Delsarte–Yudin bounds for 53 particles on the sphere S⁴ with the long-range repulsion −r^(3/2)

N = 53 classical particles lie on the unit sphere in ℝ⁵, and r is the chord between two. The energy E sums −r^(3/2) over all 1378 pairs, and E₀ is its minimum.

Bounds are rounded outwards (lower ones down, upper ones up). Gaps come from the printed bounds, and shares of the gap are rounded so that they add up.

With t = x·y = 1 − r²/2, a pair has f(t) = −(2 − 2t)^(3/4). The zonal polynomials of S⁴ are P₁ = t, P₂ = (5t² − 1)/4, P₃ = (7t³ − 3t)/4, P₄ = (21t⁴ − 14t² + 1)/8, P₅ = (33t⁵ − 30t³ + 5t)/8, P₆ = (429t⁶ − 495t⁴ + 135t² − 5)/64, … By the addition theorem, each structure factor S_k = 1 + (2/53) Σ_pairs P_k(t) is a sum of squares. For h = Σ c_k P_k,
E = 1404.5 c₀ − 26.5 h(1) + Σ_pairs (f − h) + 26.5 Σ_(k≥1) c_k S_k,
so E₀ ≥ 1404.5 c₀ − 26.5 h(1) if h ≤ f and c₁, c₂, … ≥ 0.

Where should h touch f? The uniform moments are ⟨t^j⟩ = 0, 1/5, 0, 3/35, 0, 1/21, 0, … If S₁ to S_m vanished, a particle's 52 partners would have Σ t^j = 53⟨t^j⟩ − 1 = −1, 48/5, −1, 124/35, −1, 32/21, −1, … up to j = m. Rule m, the Gauss or Radau quadrature for these sums, puts w partners at each root t of a polynomial. As f's derivatives are nonnegative, its Hermite interpolant there is an h ≤ f. Each has c_k ≥ 0, and proves E₀ ≥ 26.5 Σ w f. The last column is the rule's own 1 + Σ w P_(m+1)(t), which no real configuration can make negative. All entries are calculated from the unrounded t and w.
m | polynomial | t (w) | f(t) | lower bound | S_(m+1)
1 | 52t + 1 | −0.019 (52) | −1.706 | −2350.9 | −12
2 | (t + 1)(255t − 43) | −1 (8.36), 0.169 (43.64) | −2.828, −1.464 | −2320.0 | −13
3 | 235t² + 20t − 43 | −0.472 (24.59), 0.387 (27.41) | −2.248, −1.165 | −2310.83 | −4.5
4 | (t + 1)(301t² − 46t − 43) | −1 (2.3), −0.309 (28.09), 0.462 (21.61) | −2.828, −2.058, −1.056 | −2309.570 | −3.8
5 | 231t³ + 70t² − 79t − 10 | −0.702 (9.54), −0.119 (25.58), 0.518 (16.88) | −2.506, −1.830, −0.9726 | −2309.1488 | −0.35
6 | (t + 1)(483t³ + 119t² − 161t − 17) | −1 (0.29), −0.667 (10.23), −0.101 (24.93), 0.522 (16.55) | −2.828, −2.467, −1.808, −0.9672 | −2309.1350 | 3.2
At m = 7, 63t⁴ + 420t³ + 98t² − 140t − 17 has a root outside (−1, 1). Rule 6 has S₈ = 3.3, S₉ = −1.6, S₁₀ = 0.34, S₁₁ = 1.4, S₁₂ = 1.3.

For an explicit h of degree 5, round the nodes to −0.7, −0.7, −0.1, −0.1, 0.5, 0.5 (doubled where h is tangent). Calculated unrounded and shown to 7 decimals, f's divided differences are
order 0: −2.5038551, −2.5038551, −1.8064128, −1.8064128, −1, −1
order 1: 1.1046419, 1.1624037, 1.2316451, 1.3440214, 1.5
order 2: 0.0962696, 0.1154023, 0.1872938, 0.2599643
order 3: 0.0318878, 0.0599096, 0.1211176
order 4: 0.0233515, 0.0510067
order 5: 0.023046
h = −2.5038551 + 1.1046419(t + 0.7) + 0.0962696(t + 0.7)² + 0.0318878(t + 0.7)²(t + 0.1) + 0.0233515(t + 0.7)²(t + 0.1)² + 0.023046(t + 0.7)²(t + 0.1)²(t − 0.5)
= −1.6818131 + 1.2609465t + 0.1559087t² + 0.0687893t³ + 0.0487021t⁴ + 0.023046t⁵
= −1.6464569 + 1.2959147 P₁ + 0.1507014 P₂ + 0.0512801 P₃ + 0.0185532 P₄ + 0.0055869 P₅.
Here f − h = (t + 0.7)²(t + 0.1)²(t − 0.5)² f⁽⁶⁾(ξ)/720 ≥ 0, h(1) = −0.124421 and E₀ ≥ −2309.152.

Rule 6 violates S₉ ≥ 0. Linear programs go further, with h ≤ f proved in interval arithmetic.
degree | k > 6 held at S_k ≈ 0 | nearest shells t (w) with w ≥ 0.01, uncertified | lower bound | next S_k ≤ −0.002 (k ≤ 22) | seconds
9 | 9 | −0.46 (7.38), −0.068 (22.35), 0.525 (16.19) | −2309.1258 | S₁₀ = −0.32 | 0.05
10 | 9, 10 | −0.396 (7.91), −0.056 (21.01), 0.526 (16.12) | −2309.1251 | – | 0.05

The best of 739 numerical descents has, numerically, 19 kinds of site, with t from −0.952 to 0.724. Its verified energy gives −2309.1251 ≤ E₀ ≤ −2309.0717. Random positions average −2267.68, so the correlation energy (the amount that the upper bound saves) is 41.39. Relative to the correlation energy, the gap is 101% at degree 1, 26% at 2, 4.2% at 3, 1.2% at 4, 0.19% at 5, 0.15% at 6, 0.13% at 9 and 0.13% at 10.

Of the remaining gap of 0.0534, Σ (f − h) supplies 67.0% (all shares are uncertified, and from unrounded values). Here the trial's pairs are assigned to the relaxed optimum's nearest shell in t:
r | partners, relaxed | partners, trial | share of gap
0.974 | 16.1 | 16.3 | 45.8%
1.453 | 21.0 | 19.66 | 13.2%
1.671 | 7.91 | 8.94 | 1.3%
1.867 | 6.96 | 7.09 | 6.7%
The S_k supply 33.0%. Forbidding P_k at degree 10 adds the last column to the relative gap. A 0 means zero within the solvers' tolerance.
k | c_k | relaxed S_k | trial S_k | share of gap | loss
1 | 1.30 | 0 | 4.2×10⁻¹¹ | under 0.1% | 2300%
2 | 0.151 | 0 | 8.0×10⁻⁵ | 0.6% | 85%
3 | 0.0516 | 0 | 0.0012 | 3.0% | 20%
4 | 0.0187 | 0 | 0.010 | 9.7% | 3.9%
5 | 0.00566 | 0 | 0.014 | 4.0% | 0.87%
6 | 0 | 0.095 | 0.56 | 0% | 0
7 | 0 | 3.4 | 3.0 | 0% | 0
8 | 0 | 2.1 | 1.5 | 0% | 0
9 | 0.000759 | 0 | 0.24 | 9.1% | 0.024%
10 | 0.000158 | 0 | 0.84 | 6.6% | 0.0016%

No slack term can exceed the gap, so a ground state has every r ≥ 0.28 (by interval bounds on the last f − h; the trial's least is 0.743) and S₁ ≤ 0.0534/(26.5c₁) ≤ 0.0016, or |Σx| ≤ 0.30.